Cutting an acyclic C₁₃H₁₅ anion into fragments: lower bounds in the extended Hubbard model

The neutral parent is C₁₃H₁₅, with the SMILES [CH2]C(=C)C(=C)C(=C)C(=C)C=CC=C. Its 13 carbons, numbered in that order, have one π orbital each, and the 12 bonds are 1–2–3, 4–5, 6–7, 8–9, 10–11–12–13, 2–4, 4–6, 6–8 and 8–10. The Hamiltonian is H = −t Σ hᵢⱼ + U Σ nᵢ↑nᵢ↓ + V Σ (nᵢ − 1)(nⱼ − 1), where hᵢⱼ = Σσ (c†ᵢσ cⱼσ + h.c.) hops along a bond. Here t = 1, U = 6 and V = 1.5 on the bonds, so energies are in units of t.

We bound E₀, the lowest energy of this finite lattice model with 14 π electrons, using interacting pieces of at most six atoms.

Bounds are rounded outwards (lower ones down, upper ones up). Gaps and percentages come from the printed numbers.

From above, the best determinant found, which breaks spin symmetry with |n↑ − n↓| up to 0.90, gives −0.033 and a matrix-product state of bond dimension 200 gives E₀ ≤ −1.468, with a hopping energy of −11.1. For a lower bound, put xᵢ = nᵢ − 1 and qᵢ = xᵢ²/2. Since Σxᵢ = 1, the on-site terms equal 6Σqᵢ + 3, and any multiple μ(Σxᵢ − 1) can be subtracted. If H is cut into pieces, E₀ is at least the sum of their lowest eigenvalues, each taken over all electron numbers N and spins S (Anderson's bound).

Start with the bonds. Each term is shared equally among those of the 12 pieces that contain it. Here μ = 2.4, which leaves a constant of 5.4. Like pieces share a row.

piece | how many | N, S | energy ≥
−h₁₂ + 6q₁ + 2q₂ − 2.4x₁ − 0.8x₂ + 1.5x₁x₂ | 5 | 2, 0 | −1.287
−h₂₄ + 2(q₂ + q₄) − 0.8(x₂ + x₄) + 1.5x₂x₄ | 3 | 2, 0 | −1.766
−h₈,₁₀ + 2q₈ + 3q₁₀ − 0.8x₈ − 1.2x₁₀ + 1.5x₈x₁₀ | 1 | 2, 0 | −1.586
−h₁₀,₁₁ + 3(q₁₀ + q₁₁) − 1.2(x₁₀ + x₁₁) + 1.5x₁₀x₁₁ | 2 | 2, 0 | −1.387
−h₁₂,₁₃ + 3q₁₂ + 6q₁₃ − 1.2x₁₂ − 2.4x₁₃ + 1.5x₁₂x₁₃ | 1 | 2, 0 | −1.075

So E₀ ≥ 5.4 − 5×1.287 − 3×1.766 − 1.586 − 2×1.387 − 1.075 = −11.768. The pieces' ground states disagree: ⟨q₂⟩ is 0.164 in {1, 2} but 0.219 in {2, 4} (the symmetry-averaged trial state has 0.109). Moving a little of a term to the piece where it contributes the higher energy raises the sum.

The next table tunes the shares, then adds a free-electron piece that spans the whole graph (its minimum is −Σ|one-electron levels|), and then lets overlapping pieces trade terms Sᵢ·Sⱼ, xᵢxⱼ and longer hops that cancel in the sum. Each entry has its own tuned μ. A piece that lies inside a larger one is dropped.

pieces | how many | atoms in each | equal | tuned | free piece | trades | gap/hopping energy | seconds
bonds | 12 | 2 | −11.740 | −10.856 | −6.657 | −6.657 | 47% | 2.3
stars (an atom and its neighbours) | 7 | 3–4 | −3.960 | −2.716 | −2.716 | −2.714 | 11% | 4.0
connected triples | 15 | 3 | −5.581 | −4.412 | −4.246 | −4.189 | 25% | 6.1
connected sets of four | 20 | 4 | −5.387 | −2.472 | −2.471 | −2.406 | 8.5% | 23
bonds with all their neighbours | 6 | 4–6 | −3.370 | −2.037 | −2.037 | −1.931 | 4.2% | 26

For the bonds with all their neighbours, the three steps remove 70%, 0% and 6% of the equal shares' gap.

Here is a whole certificate on the bonds with all their neighbours, with the shares from the column “tuned” rounded. Here μ = 2, which leaves a constant of 5. One piece is left with no terms. A piece's slack is its mean in the trial state less its bound.

piece | copies | N, S | energy ≥ | slack
−(h₁₂ + h₂₃) − 0.85h₂₄ − 0.7h₄₅ − 0.3h₄₆ + 6(q₁ + q₃) + 5.85q₂ + 3.8q₄ + 4.15q₅ + 0.5q₆ − 2(x₁ + x₃) − 1.95x₂ − 1.25x₄ − 1.4x₅ − 0.15x₆ + 1.5(x₁x₂ + x₂x₃) + 1.45x₂x₄ + 1.1x₄x₅ + 0.45x₄x₆ | 1 | 7, 1/2 | −2.093 | 0.111
−0.15h₂₄ − 0.3h₄₅ − 0.4h₄₆ − 0.45h₆₇ − 0.2h₆₈ + 0.15q₂ + 1.75q₄ + 1.85q₅ + 2.3q₆ + 2.7q₇ + 0.25q₈ − 0.05x₂ − 0.6(x₄ + x₅) − 0.75x₆ − 0.9x₇ − 0.1x₈ + 0.05x₂x₄ + 0.4x₄x₅ + 0.7(x₄x₆ + x₆x₇) + 0.25x₆x₈ | 1 | 8, 0 | −0.897 | 0.109
−0.3(h₄₆ + h₈,₁₀) − 0.55(h₆₇ + h₆₈) − 0.45h₈₉ + 0.45q₄ + 2.8q₆ + 3.3q₇ + 2.75(q₈ + q₉) + 0.8q₁₀ − 0.15x₄ − x₆ − 1.1x₇ − 0.9(x₈ + x₉) − 0.25x₁₀ + 0.35x₄x₆ + 0.8x₆x₇ + 0.9x₆x₈ + 0.75x₈x₉ + 0.5x₈x₁₀ | 1 | 7, 1/2 | −1.271 | 0.145
−0.25h₆₈ − 0.55h₈₉ − 0.7h₈,₁₀ − 0.35h₁₀,₁₁ + 0.4q₆ + 3q₈ + 3.25q₉ + 3.3q₁₀ + 1.15q₁₁ − 0.1x₆ − x₈ − 1.1x₉ − 0.9x₁₀ − 0.45x₁₁ + 0.35x₆x₈ + 0.75x₈x₉ + x₈x₁₀ + 0.65x₁₀x₁₁ | 1 | 6, 0 | −1.139 | 0.158
−0.65h₁₀,₁₁ − (h₁₁,₁₂ + h₁₂,₁₃) + 1.9q₁₀ + 4.85q₁₁ + 6(q₁₂ + q₁₃) − 0.85x₁₀ − 1.55x₁₁ − 2(x₁₂ + x₁₃) + 0.85x₁₀x₁₁ + 1.5(x₁₁x₁₂ + x₁₂x₁₃) | 1 | 5, 1/2 | −1.682 | 0.091

So E₀ ≥ 5 − 2.093 − 0.897 − 1.271 − 1.139 − 1.682 = −2.082. The slacks add up to 0.614, which is this certificate's gap, and 26% of that lies in the piece on {6, 8, 9, 10, 11}. The best entry in the table of all the cuts gives −1.931 ≤ E₀ ≤ −1.468.